Classical Heisenberg spins on the centred rectangular lattice, with J₁, J₂, J₃ and J₆

The infinite centred rectangular lattice consists of the integer points (x, y) with x + y even, with metric R² = x² + 2y². Each site has a classical unit vector S in three dimensions, and H = Σ J Sᵢ·Sⱼ, counting each pair once, with couplings labelled by symmetry class.

class | R² | example | pairs per site
1 | 3 | (0,0) to (1,1) | 2
2 | 4 | (0,0) to (2,0) | 1
3 | 8 | (0,0) to (0,2) | 1
6 | 16 | (0,0) to (4,0) | 1

Bound the ground-state energy per site, E₀, for (J₁, J₂, J₃, J₆) = (12, 3, 5, −2), (4, 1, 4, −3), (20, 15, −6, 2) and (−8, 4, 5, 5).

Decimal bounds are rounded outwards (lower ones down, upper ones up). Gaps come from the printed bounds.

The Luttinger–Tisza method relaxes |S| = 1 on every site to ⟨|S|²⟩ = 1 on average. The energy is then a quadratic form in Fourier modes, so E₀ ≥ min λ(k), where λ is Λ = ½ Σ J e^(ik·r), summed over the separations r. Here k·r = ux + vy.
Λ = 2J₁ cos u cos v + J₂ cos 2u + J₃ cos 2v + J₆ cos 4u

Symmetric points of the zone give:
k₁ = (0°, 0°): 2J₁ + J₂ + J₃ + J₆
k₂ = (90°, 90°): J₆ − J₂ − J₃
k₃ = (0°, 180°): J₂ + J₃ + J₆ − 2J₁

For (12, 3, 5, −2), in terms of each class's mean C = ⟨Sᵢ·Sⱼ⟩, the energy per site is E = 24C₁ + 3C₂ + 5C₃ − 2C₆ ≥ −34. A squared sum of the spins a, b, c, … of a cluster is never negative, and averaging it over the cluster's symmetry images constrains these means. Brackets give the classes of its pairs. Elaborate squares can do better than simple ones, but are listed only where they match the best bound from λ.
On the rhombus a (1,−1), b (0,0), c (2,0), d (1,1) [ab, ac, bd, cd in class 1; bc in 2; ad in 3], ⟨|a + b + c + d|²⟩ = 4 + 8C₁ + 2C₂ + 2C₃, so L₁ = 2 + 4C₁ + C₂ + C₃ ≥ 0. So E + 18 = 5L₁ + 4(1 + C₁) + 2(1 − C₂) + 2(1 − C₆) ≥ 0.
In floating point, λ = 30, −10, −18 at the symmetric points. The least found is −18, at k₃.
Collinear spins at azimuth k·r on the site at r, with k = (0°, 180°), all at polar angle 90° (as whenever none is given), have C = (−1, 1, 1, 1) and E = −18. So E₀ = −18. Relative to the size of the upper bound, the gaps were 89% (bonds) and 0 (squares). The lower bound used only ⟨|S|²⟩ = 1, so it holds for every mode. The uniform mode has eigenvalue 30, so at magnetization M, E ≥ −18 + 48M², and a field h ≥ 96, which adds −hM, saturates the spins.

For (4, 1, 4, −3), E = 8C₁ + C₂ + 4C₃ − 3C₆ ≥ −16.
On the sites of L₁, ⟨|2a + b + c + 2d|²⟩ = 10 + 16C₁ + 2C₂ + 8C₃, so L₂ = 5 + 8C₁ + C₂ + 4C₃ ≥ 0. So E + 8 = L₂ + 3(1 − C₆) ≥ 0.
Here λ = 10, −8, −6 at the symmetric points. The least found is −8, at k₂.
Coplanar spins with k = (0°, 120°) have C = (−1/2, 1, −1/2, 1) and E = −8. So E₀ = −8. The gaps were 100% (bonds) and 0 (squares).

For (20, 15, −6, 2), E = 40C₁ + 15C₂ − 6C₃ + 2C₆ ≥ −63.
On the triangle a (0,0), b (2,0), c (1,1) [ac, bc in 1; ab in 2], ⟨|a + b + 2c|²⟩ = 6 + 8C₁ + 2C₂, so L₃ = 3 + 4C₁ + C₂ ≥ 0.
On the sites of L₃, L₄ = ⟨|a + b + c|²⟩ = 3 + 4C₁ + 2C₂ ≥ 0. So E + 38 = 5L₃ + 5L₄ + 6(1 − C₃) + 2(1 + C₆) ≥ 0.
Here λ = 51, −7, −29 at the symmetric points. A numerical search suggests the line k = (q, 0). Along it, with t = cos q, λ = 16t⁴ + 14t² + 40t − 19, which is least at t = −0.6871. The least found is −36.3084, at k = (133.4°, 0°). A grid of N steps along each reciprocal period misses at most B(2π/N)²/8, where B sums bounds on Λ's second derivatives in those phases. With B = 98, the grids N = 8, 64, 8192 (refined only where needed, in interval arithmetic) have the least λ = −36.2843, −36.2843, −36.30836, and so prove E₀ ≥ −43.9, −36.403, −36.3084.
Coplanar spins with k = (133.4°, 0°) have C = (−0.687088, −0.055822, 1, −0.993768) and E ≤ −36.3083. So −36.3084 ≤ E₀ ≤ −36.3083. The gaps were 74% (bonds), 4.7% (squares) and 0.00028% (Luttinger–Tisza, all from the grid and rounding).

For (−8, 4, 5, 5), E = −16C₁ + 4C₂ + 5C₃ + 5C₆ ≥ −30.
On the sites of L₁, ⟨|b + c − a − d|²⟩ = 4 − 8C₁ + 2C₂ + 2C₃, so L₅ = 2 − 4C₁ + C₂ + C₃ ≥ 0. So E + 14 = 4L₅ + (1 + C₃) + 5(1 + C₆) ≥ 0.
Here λ = −2, −4, 30 at the symmetric points. The least found is −13.2160, at k = (46.1°, 56.3°). With B = 74, the grids N = 8, 64, 8192 have the least λ = −13, −13.1990, −13.2160, and so prove E₀ ≥ −18.8, −13.289, −13.2161.
Coplanar spins with k = (46.1°, 56.3°) have C = (0.38473, −0.03839, −0.38430, −0.99705) and E ≤ −13.2159. So −13.2161 ≤ E₀ ≤ −13.2159. The gaps were 127% (bonds), 5.9% (squares) and 0.0015% (Luttinger–Tisza, all from the grid and rounding).